Closed walks for free fermions on an infinite chain with third-neighbour bonds

Each site has one fermion mode, and the number of particles is free. H is the sum of h over all shifts of the site numbers. Enclose the ground-state energy per site, e₀, for
  (a) h = (−c₁†c₂ + c₁†c₄ + h.c.) − c₁†c₁
  (b) h = (−2c₁†c₂ − c₁†c₄ + h.c.)
  (c) h = (−c₁†c₂ + c₁†c₄ + h.c.)

Bounds, including intermediate ones, are rounded outwards (lower ones down, upper ones up). Percentages come from the rounded numbers as printed.

(a) Let T be the one-particle matrix, with traces per cell. Filling its negative levels gives e₀ = (tr T − S)/2, with S = tr |T|. S is bounded through the traces of powers of T, which are sums over closed walks. Here tr T = −1. Applied to each site's unit vector, T, T² and T³ give the nonzero amplitudes (with × marking repeats)
  site 1: {−1 ×3, 1 ×2}, {−2 ×4, −1 ×2, 1 ×2, 2 ×2, 5}, {−13, −9 ×2, −3 ×4, 1 ×2, 3 ×2, 6 ×2, 11 ×2}
Their squared norms add up to tr T² = 5, tr T⁴ = 53 and tr T⁶ = 701. By Hölder's inequality, √((tr T²)³/tr T⁴) ≤ S ≤ √(n tr T²) for n sites. That is √(5³/53) ≤ S ≤ √(1·5), or 1.5357 ≤ S ≤ 2.2361.

By the rows' sums of absolute values, every level has a size x between 0 and 5. Sum over the levels a polynomial that is nonnegative there, and whose only odd power is x:
  (x − 2)²(5 − x)(x + 9) = −x⁴ + 57x² − 196x + 180, so S ≤ (−53 + 57·5 + 180)/196 = 103/49 ≤ 2.1021
  (x² − 5x + 5)²(x² + 10x + 30) = x⁶ − 35x⁴ + 575x² − 1250x + 750, so S ≤ (701 − 35·53 + 575·5 + 750)/1250 = 1.9768
  x(x − 3)²(5 − x)(11x² + 121x + 384) = −11x⁶ + 518x⁴ − 9531x² + 17280x, so S ≥ (11·701 − 518·53 + 9531·5)/17280 = 1163/720 ≥ 1.6152
Finally, e₀ = (−1 − S)/2.

Hence −1.4884 ≤ e₀ ≤ −1.3076, a gap of 22% of the upper bound's depth below the spectrum's mean (at −1/2). A grid of wavevectors gives −1.447 (uncertified).

(b) Here tr T = 0. Applied to each site's unit vector, T, T² and T³ give the nonzero amplitudes
  site 1: {−2 ×2, −1 ×2}, {1 ×2, 4 ×2, 8 ×2, 10}, {−48 ×2, −35 ×2, −18 ×2, −6 ×2, −1 ×2}
So tr T² = 10, tr T⁴ = 262 and tr T⁶ = 7780. By Hölder's inequality, √(10³/262) ≤ S ≤ √(1·10), or 1.9536 ≤ S ≤ 3.1623.

Now x ≤ 6:
  (x − 2)²(6 − x)(x + 10) = −x⁴ + 72x² − 256x + 240, so S ≤ (−262 + 72·10 + 240)/256 = 349/128 ≤ 2.7266
  (x² − 7x + 8)²(x² + 14x + 57) = x⁶ − 74x⁴ + 2201x² − 5488x + 3648, so S ≤ (7780 − 74·262 + 2201·10 + 3648)/5488 = 7025/2744 ≤ 2.5602
  x(x − 4)²(6 − x)(7x² + 98x + 400) = −7x⁶ + 524x⁴ − 16192x² + 38400x, so S ≥ (7·7780 − 524·262 + 16192·10)/38400 = 6591/3200 ≥ 2.0596
Finally, e₀ = −S/2.

Hence −1.2801 ≤ e₀ ≤ −1.0298, a gap of 24% of the upper bound's depth below the spectrum's mean (at 0). A grid of wavevectors gives −1.144.

(c) Here tr T = 0. Applied to each site's unit vector, T, T² and T³ give the nonzero amplitudes
  site 1: {−1 ×2, 1 ×2}, {−2 ×2, −1 ×2, 1 ×2, 4}, {−6 ×2, −3 ×2, 1 ×2, 8 ×2}
So tr T² = 4, tr T⁴ = 28 and tr T⁶ = 220. By Hölder's inequality, √(4³/28) ≤ S ≤ √(1·4), or 1.5118 ≤ S ≤ 2.

Now x ≤ 4:
  (x − 2)²(4 − x)(x + 8) = −x⁴ + 44x² − 144x + 128, so S ≤ (−28 + 44·4 + 128)/144 = 23/12 ≤ 1.9167
  (x² − 4x + 3)²(x² + 8x + 19) = x⁶ − 23x⁴ + 235x² − 384x + 171, so S ≤ (220 − 23·28 + 235·4 + 171)/384 = 229/128 ≤ 1.7891
  x(2x − 5)²(4 − x)(36x² + 324x + 845) = −144x⁶ + 4504x⁴ − 56325x² + 84500x, so S ≥ (144·220 − 4504·28 + 56325·4)/84500 ≥ 1.5487
Finally, e₀ = −S/2.

Hence −0.8946 ≤ e₀ ≤ −0.7743, a gap of 16% of the upper bound's depth below the spectrum's mean (at 0). A grid of wavevectors gives −0.849.